Closed-form bounds for a benzenoid C₃₀H₁₈ hydrocarbon of seven rings in the Hubbard model

The molecule is C₃₀H₁₈, with the SMILES c1ccc2cc3c(ccc4c5ccccc5c5ccc6ccccc6c5c34)cc2c1. Its 30 carbons, numbered in that order, have one π orbital each, and the 36 bonds are 1–2–…–27, 28–29–30, 1–30, 4–29, 6–27, 7–28, 10–27, 11–16, 17–26 and 20–25. The Hamiltonian is H = −t Σ hᵢⱼ + U Σ nᵢ↑nᵢ↓, where hᵢⱼ = Σσ (c†ᵢσ cⱼσ + h.c.) hops along a bond. Here t = 1 and U = 4, so energies are in units of t.

We bracket E₀, the lowest energy of this finite lattice model with 30 π electrons, from the bond graph and its spectrum. Working figures are rounded, while bounds come from interval arithmetic.

Bounds are rounded outwards (lower ones down, upper ones up), and working figures to the nearest. Gaps and percentages come from the printed bounds.

The graph is bipartite, with the 15 atoms 1, 3, 5, 7, 9, 11, 13, 15, 17, 19, 21, 23, 25, 27 and 29 on one sublattice and 15 on the other, so by Lieb's theorem the ground state has spin 0. Its adjacency matrix A has no zero eigenvalues, and the eigenvalues are ±x, where y = x² solves y¹⁵ − 36y¹⁴ + 576y¹³ − … − 900 = 0. So x = 2.6139, 2.3562, 2.1935, 1.9820, 1.7046, 1.5526, 1.4590, 1.3240, 1.2220, 1.1515, 1, 0.8682, 0.7569, 0.6222 and 0.3809. Dropping the repulsion gives E₀ ≥ −2Σx ≥ −42.376.

At half filling the repulsion equals 2Σ(nᵢ − 1)². Give each atom all of its repulsion and half of each hop. Its d neighbours act as one orbital with hopping √d/2, so that star's lowest energy is 1 − √(1 + d). With 18 of degree 2 and 12 of degree 3, E₀ ≥ −18×0.7321 − 12×1.0000 = −25.1778.

Langer and Mattis's bound splits H − 30 by spin, into two copies of Tσ + Σsᵢ(nᵢσ − ½), where Tσ is one spin's hopping and sᵢ = 2nᵢ,−σ − 1 = ±1 is conserved. With s the diagonal matrix of those signs, each is at least −½tr√(A² + 1 − (As + sA)). Changing sign on one sublattice reverses only the last term, so by concavity it can be dropped:
E₀ ≥ 30 − tr√(A² + 1) ≈ 30 − 2(2.7987 + 2.5596 + 2.4107 + 2.2200 + 1.9763 + 1.8468 + 1.7688 + 1.6592 + 1.5790 + 1.5251 + 1.4142 + 1.3243 + 1.2542 + 1.1778 + 1.0701) = −23.1696, and the certified bound is E₀ ≥ −23.170.

For upper bounds, let the two spins fill the negative levels of −A with opposite staggered potentials ±Δ. At Δ = 1.5, with ω = √(x² + Δ²), each eigenvalue ±x contributes −x²/ω to the hopping energy and Δ/ω to the total staggered moment.

x | eigenvalues | ω | x²/ω | Δ/ω
2.6139 | 2 | 3.0137 | 2.2671 | 0.4977
2.3562 | 2 | 2.7931 | 1.9876 | 0.5370
2.1935 | 2 | 2.6573 | 1.8107 | 0.5645
1.9820 | 2 | 2.4856 | 1.5804 | 0.6035
1.7046 | 2 | 2.2706 | 1.2797 | 0.6606
1.5526 | 2 | 2.1588 | 1.1166 | 0.6948
1.4590 | 2 | 2.0925 | 1.0173 | 0.7168
1.3240 | 2 | 2.0007 | 0.8762 | 0.7497
1.2220 | 2 | 1.9348 | 0.7718 | 0.7753
1.1515 | 2 | 1.8910 | 0.7012 | 0.7932
1.0000 | 2 | 1.8028 | 0.5547 | 0.8320
0.8682 | 2 | 1.7331 | 0.4349 | 0.8655
0.7569 | 2 | 1.6801 | 0.3410 | 0.8928
0.6222 | 2 | 1.6239 | 0.2384 | 0.9237
0.3809 | 2 | 1.5476 | 0.0937 | 0.9692

The hopping energy is −30.1426, and the moment per atom is m = 0.73842. Each atom's double occupancy is (1 − mᵢ²)/4, and uneven moments only lower the total, so this spin-density wave's repulsion is at most 30(1 − m²) ≈ 13.6421, and E₀ ≤ −16.500. A self-consistent unrestricted determinant reaches −16.546, with |n↑ − n↓| = 0.78 (28), 0.77 (3, 5, 8, 19, 21, 30), 0.76 (1, 2, 9, 12, 13, 14, 15, 18, 22, 23, 24), 0.68 (10, 11, 16, 17, 26, 27) and 0.67 (4, 6, 7, 20, 25, 29) on the atoms in brackets.

The free determinant Φ can also be mixed with Σ(nᵢ↑ − ½)(nᵢ↓ − ½)Φ. Φ's bond orders pᵢⱼ = (sign A)ᵢⱼ run from 0.453 on 16–17 to 0.758 on 8–9. Before rounding, they have Σp⁴ = 5.041 over all pairs and Σp³ = 7.825 over bonds. By Wick's theorem the new state has norm² v = (30 + 2×5.041)/16 = 2.505, and lies (42.375 + 2×7.825)/(4v) = 5.791 above Φ. This two-state mixture has about −12.375 + 2.8955 − √(2.8955² + 16v), and gives E₀ ≤ −16.441.

A product of singlets puts the six-electron ground state on the hexagons {1, 2, 3, 4, 29, 30}, {6, 7, 8, 9, 10, 27}, {11, 12, 13, 14, 15, 16} and {17, 18, 19, 20, 25, 26} (at most −3.6687 each) and the two-electron one on 21–22 and 23–24 (2 − √8 = −0.8284 each), and leaves one electron on each of atoms 5 and 28. The other 10 bonds average to zero, so E₀ ≤ −16.331.

With the unrestricted determinant, −23.170 ≤ E₀ ≤ −16.546, a gap of 40% of that state's binding energy from separate atoms. The ground state is also a trial state at any other U′, with energy E₀ + (U′ − 4)D, where D = Σ⟨nᵢ↑nᵢ↓⟩. Langer and Mattis's bound is −38.840 at U′ = 0.5 and −10.567 at U′ = 12.5, so (−10.567 + 16.546)/8.5 ≤ D ≤ (−16.546 + 38.840)/3.5. The mean double occupancy D/30 therefore lies between 0.023 and 0.213.